²⁸Al in the d5/2–s1/2 shell model with a surface delta force, spin 0

²⁸Al is modelled as five protons and seven neutrons outside an inert ¹⁶O core, in the finite basis of the orbits 0d5/2 and 1s1/2 at ε = 0 and 0.9 MeV. They interact only through the surface delta force −4πA δ(Ω₁₂), with all radial integrals set to 1 and A = 0.7 MeV for pairs of isospin 0 and 1 MeV for isospin 1. Bound E, the lowest of the 4 levels with spin I = 0.

After allowing for any numerical error, bounds are rounded outwards (lower ones down, upper ones up). Gaps come from the printed numbers.

Diagonal elements of the interaction V, in MeV:
d5/2–d5/2, J = 0…5: −3.00, −1.14, −0.69, −0.64, −0.29, −1.00
d5/2–s1/2, J = 2, 3: −0.56, −1.40 (T = 0) and −1.20, 0 (T = 1)
s1/2–s1/2, J = 0, 1: −1.00, −0.70
Between J = 0 pairs in d5/2, s1/2, V ≈ [−3.00, −1.73; −1.73, −1.00].

Average over all determinants of protons (d5/2)⁵, neutrons (d5/2)⁶ (s1/2)¹. Pair counts times means of the unrounded V, isospin 0 then 1, are 17.5·(−0.9000) + 37.5·(−0.6000) for d5/2–d5/2 and 2.5·(−1.0500) + 8.5·(−0.5000) for d5/2–s1/2. With Σε = 0.9, this centroid, taken without regard to spin, is −44.23.

H is the sum over 66 pairs of V + (ε₁ + ε₂)/11, whose lowest eigenvalues, with their (J, T), are at least −3.961 (0, 1), −1.969 (3, 0), −1.835 (2, 1), −1.720 (1, 0) and −1.001 (5, 0). So E ≥ 66·(−3.961) ≥ −261.43. By Yang's bound one pair state holds at most 12·6/(2·16) = 9/4 pairs, so filling the multiplets gives E ≥ (27/4)·(−3.961) + (63/4)·(−1.969) + (135/4)·(−1.835) + (27/4)·(−1.720) + 3·(−1.001) ≥ −134.30.

Minimizing ⟨H⟩ over two-body density matrices that obey necessary conditions gives a lower bound. Coupled to good angular momentum, the matrix has 16 entries, with ⟨I²⟩ = 0 and ⟨T²⟩ ≥ 2. D, Q and G require ⟨O†O⟩ ≥ 0 for O = aa, a†a† and a†a, and T1 and T2 require ⟨O†O + OO†⟩ ≥ 0 for a†a†a† and a†a†a, in blocks labelled by the rank and isospin of O. Where a row's optimum clearly violates a block not yet imposed, one is named. The last row gives up isospin averaging, to fix exactly Z = 5 valence protons.
conditions | blocks, largest size | E ≥ | gap | violated eigenvalue | time
D | 8, 2 | −165.85 | 4765% | G(1, 0): −14 | 8 ms
DQ | 16, 2 | −56.73 | 400% | G(1, 0): −0.72 | 10 ms
DG | 20, 3 | −54.93 | 328% | Q(3, 0): −0.16 | 20 ms
DQG | 28, 3 | −51.47 | 190% | T2(3/2, 1/2): −0.13 | 20 ms
+T1 | 40, 6 | −51.47 | 190% | T2(3/2, 1/2): −0.13 | 50 ms
+T2 | 55, 18 | −50.66 | 157% | – | 70 ms
+sharp Z | 62, 36 | −48.56 | 73% | – | 0.2 s
From above, diagonalization (64 states, 20 ms) gives −46.73. So −48.56 ≤ E ≤ −46.73 MeV, with the lower bound from the +sharp Z row, whose own certificate isn't printed. Gaps to that upper bound are shares of 2.50 MeV, the trial state's gain below the centroid.

In the trial state, the DQG certificate's squares make up its gap of 4.74 MeV (G 80%, Q 20%). Of its 12 G blocks, these matter most. Listed, from unrounded values, are the lowest eigenvalue at the DQ optimum, the MeV lost if the block is dropped, its squares' value in the trial state, and the main transitions in its leading square (where that is well determined).
block | eigenvalue | loss | value | transitions
(3, 0) | −0.36 | 1.2 | 3.70 | 51% s1/2→d5/2, 29% d5/2→s1/2, 20% d5/2→d5/2
(1, 0) | −0.72 | 0.89 | 0.06 | –

The orbits' occupations (uncertified), and the number of pairs in the fullest J = 0 isotriplet:
optimum | d5/2 | s1/2 | pairs
DQ | 9.44 | 2.56 | 5.77
DQG | 9.33 | 2.67 | 3.17
+T1 | 9.33 | 2.67 | 3.17
+T2 | 9.53 | 2.47 | 3.23
diagonalization | 9.89 | 2.11 | 2.84

The lowest level of each of these spins, with the same H, has these two lower bounds and upper bound:
I | DQG | +T2, proton number fixed exactly | E ≤
0 | −51.47 | −48.56 | −46.73
1 | −51.25 | −48.75 | −46.64
2 | −50.79 | −48.53 | −46.81
3 | −50.06 | −48.00 | −46.82
4 | −49.05 | −47.13 | −45.93
5 | −47.71 | −45.90 | −45.22
6 | −46.01 | −44.09 | −43.03
These figures can't order I = 0, 1, 2 or 4 against I = 3. Above the I = 3 level, I = 5 lies at 0.92 to 2.78 and I = 6 lies at 2.73 to 4.97 MeV.